Bounds from closed walks for the Falicov–Kimball model on the honeycomb bilayer at n = 1

Spin-½ electrons move on an infinite two-dimensional lattice with sites A, B, C and D in each cell. Each cell's bonds, with the far end's cell offset in brackets, are of two types:
  α: A–B, C–D, B–A(1,0), D–C(1,0), B–A(0,1), D–C(0,1)
  β (between the layers): A–C, B–D
Each site has four bonds.

  H = −Σ_bonds t↑ T↑_ij + Σ_sites U d_i,

with T↑_ij = c†_i↑ c_j↑ + h.c., n_i = n_i↑ + n_i↓ and d_i = n_i↑ n_i↓. Here t↑ = 1 and U = 4. There is n = 1 electron per site, with any magnetization, and e is the ground-state energy per site. What do closed walks prove about e and ⟨d⟩?

Bounds are rounded outwards (lower ones down, upper ones up). Gaps come from the printed bounds.

The Langer–Mattis bound. The lattice is bipartite, with A and D on one side and B and C on the other, so averaging over particle–hole conjugation makes every ⟨n_iσ⟩ = ½. Then b_iσ = (2n_i,−σ − 1)c_iσ has {b, b†} = 1 and ⟨{c, b†}⟩ = 0, so c and b obey Pauli's principle as two orbitals would. Since d = (c†b + b†c)/4 + n_σ/2, H is quadratic in them apart from U/4 per site, and a level ε of the spin-up hopping matrix gives the block [[ε, 1], [1, 0]] for spin up, which takes all of U. Filling the negative levels gives
  e ≥ 1 − avg √(0.25ε² + 1),
where avg is the mean over that matrix's spectrum. Freezing the down spins on either sublattice, with equal probability, puts the up spins in a staggered potential ±2, so
  e ≤ 1 − avg √(0.25ε² + 1). The two expressions agree, so this is the exact energy.

At wave vector k the levels solve ε⁴ − (8 + 4 cos k₁ + 4 cos k₂ + 4 cos(k₁ − k₂))ε² + 10 + 12 cos k₁ + 12 cos k₂ + 2 cos 2k₁ + 4 cos(k₁ + k₂) + 12 cos(k₁ − k₂) + 2 cos 2k₂ + 4 cos(2k₁ − k₂) + 4 cos(k₁ − 2k₂) + 2 cos(2k₁ − 2k₂) = 0. Let w count the walks of j steps to each site. Then Σw², averaged over the start, is M_2j = avg ε^2j.
  From A (and likewise B, C and D), by j:
    1: 1 on B(−1,0), B(0,−1), B, C. Σw² = 4.
    2: 4 on A; 2 on D(−1,0), D(0,−1), D; 1 on A(−1,0), A(−1,1), A(0,−1), A(0,1), A(1,−1), A(1,0). Σw² = 34.
    3: 10 on C; 8 on B(−1,0), B(0,−1), B; 3 on C(−1,0), C(−1,1), C(0,−1), C(0,1), C(1,−1), C(1,0); 2 on B(−1,−1), B(−1,1), B(1,−1); 1 on B(−2,0), B(−2,1), B(0,−2), B(0,1), B(1,−2), B(1,0). Σw² = 364.
    4: 34 on A; 24 on 3 sites; 14 on 6 sites; 8 on 3 sites; 4 on 6 sites; 2 on 6 sites; 1 on 6 sites. Σw² = 4378.
    5: 106 on C; 86 on 3 sites; 50 on 6 sites; 38 on 3 sites; 21 on 6 sites; 10 on 6 sites; 5 on 6 sites; 3 on 6 sites; 2 on 3 sites; 1 on 6 sites. Σw² = 56224.
    6: 364 on A; 292 on 3 sites; 195 on 6 sites; 148 on 3 sites; 86 on 6 sites; 54 on 6 sites; 30 on 6 sites; 18 on 6 sites; 12 on 3 sites; 6 on 6 sites; 3 on 12 sites; 1 on 6 sites. Σw² = 752128.
So M_2 = 4, M_4 = 34, M_6 = 364, M_8 = 4378, M_10 = 56224 and M_12 = 752128.

In x = ε², the square root has negative even derivatives and positive odd ones. So Gauss's quadrature overestimates its mean, and Radau's, with an extra node at x = 0, underestimates it.
  One Gauss node, at M_2: e ≥ 1 − √(0.25 × 4 + 1) ≥ −0.4143.
  One Radau node, at M_4/M_2 = 8.5 with weight M_2²/M_4 = 8/17: 1 − (9/17) × 1 − (8/17)√(0.25 × 8.5 + 1) gives e ≤ −0.3613.
More nodes are zeros of the orthogonal polynomials P_(j+1) = εP_j − a_j P_(j−1), with a_j = 4, 4.5, 25/6, 334/75, 13974/4175, ≈4.8135. Numbers marked ≈ are rounded from exact fractions, which the later steps use. An equation with ≈ has rounded coefficients, and the nodes solve the exact one. Each sum is of weight × square root, and its bound is certified from unrounded values.
  Gauss, to M_6: 3x² − 38x + 50 = 0 at 1.49139 and 11.17528; 0.74095 × 1.17169 + 0.25905 × 1.94777 ≈ 1.37273, so e ≥ −0.3728.
  Radau, to M_8: 25x² − 428x + 1363 = 0 at 4.22946 and 12.89054; 0.36757 × 1.00000 + 0.47943 × 1.43435 + 0.15300 × 2.05491 ≈ 1.36964, so e ≤ −0.3696.
  Gauss, to M_10: 167x³ − 3418x² + 16185x − 9316 = 0 at 0.66630, 6.11956 and 13.68121; 0.54274 × 1.08008 + 0.34616 × 1.59056 + 0.11110 × 2.10245 ≈ 1.37037, so e ≥ −0.3704.
  Radau, to M_12: x³ − 25.281x² + 179.32x − 318.22 ≈ 0 at 2.67934, 8.31117 and 14.29008; 0.30313 × 1.00000 + 0.40312 × 1.29222 + 0.21371 × 1.75436 + 0.08004 × 2.13835 ≈ 1.37013, so e ≤ −0.3701.
Walks of 16 steps give −0.37020 ≤ e ≤ −0.37016, and of 24 or 32 steps give −0.37018 ≤ e ≤ −0.37017, in <0.1 s.

Anderson's bound instead spreads one cell of H − μN over equivalent terms of an operator h on the sites A00 B00 C00 D00 A01 A10, numbered from 1, and takes its lowest level over all particle numbers. Sites are named by position, so B10 is site B of cell (1,0). The best weights, at μ = 2, round to
  h = −2 T↑_12 − 4(T↑_25 + T↑_26)/2 − 2 T↑_24 + 16 d_2 − 8 n_2.
With 0, 1, 2, … electrons the lowest levels are about 0.00, −9.657, −9.657, −9.657, −9.657, −9.657, −9.657, −9.657, −9.657, −9.657, −9.657, −9.657, 0.00. The proved minimum gives e ≥ [−9.65686 + 2 × 4]/4 ≥ −0.41422.
Below, U varies, and the best bounds' gap is relative to |upper bound|.
U | Langer–Mattis | cluster | upper bound | gap
1 | −0.64208 | −0.78078 | −0.64172 | 0.056%
2 | −0.52190 | −0.61804 | −0.52188 | last digit
4 | −0.37018 | −0.41422 | −0.37017 | last digit
8 | −0.22452 | −0.23607 | −0.22451 | last digit
16 | −0.12117 | −0.12311 | −0.12116 | last digit
The cluster is better in no row.

Thus, at U = 4, −0.37018 ≤ e ≤ −0.37017. The lower bound comes from walks of 32 steps, by a separate certificate that is not shown. Since e is concave in U with slope ⟨d⟩, the chord to U = 8 gives ⟨d⟩ ≥ (−0.22452 + 0.37017)/4 ≥ 0.036, and that to U = 2 gives ⟨d⟩ ≤ (−0.37017 + 0.52190)/2 ≤ 0.076. Uncertified, the exact formula's slope is 0.056, and a mean-field state with about the energy of the upper bound has 0.056.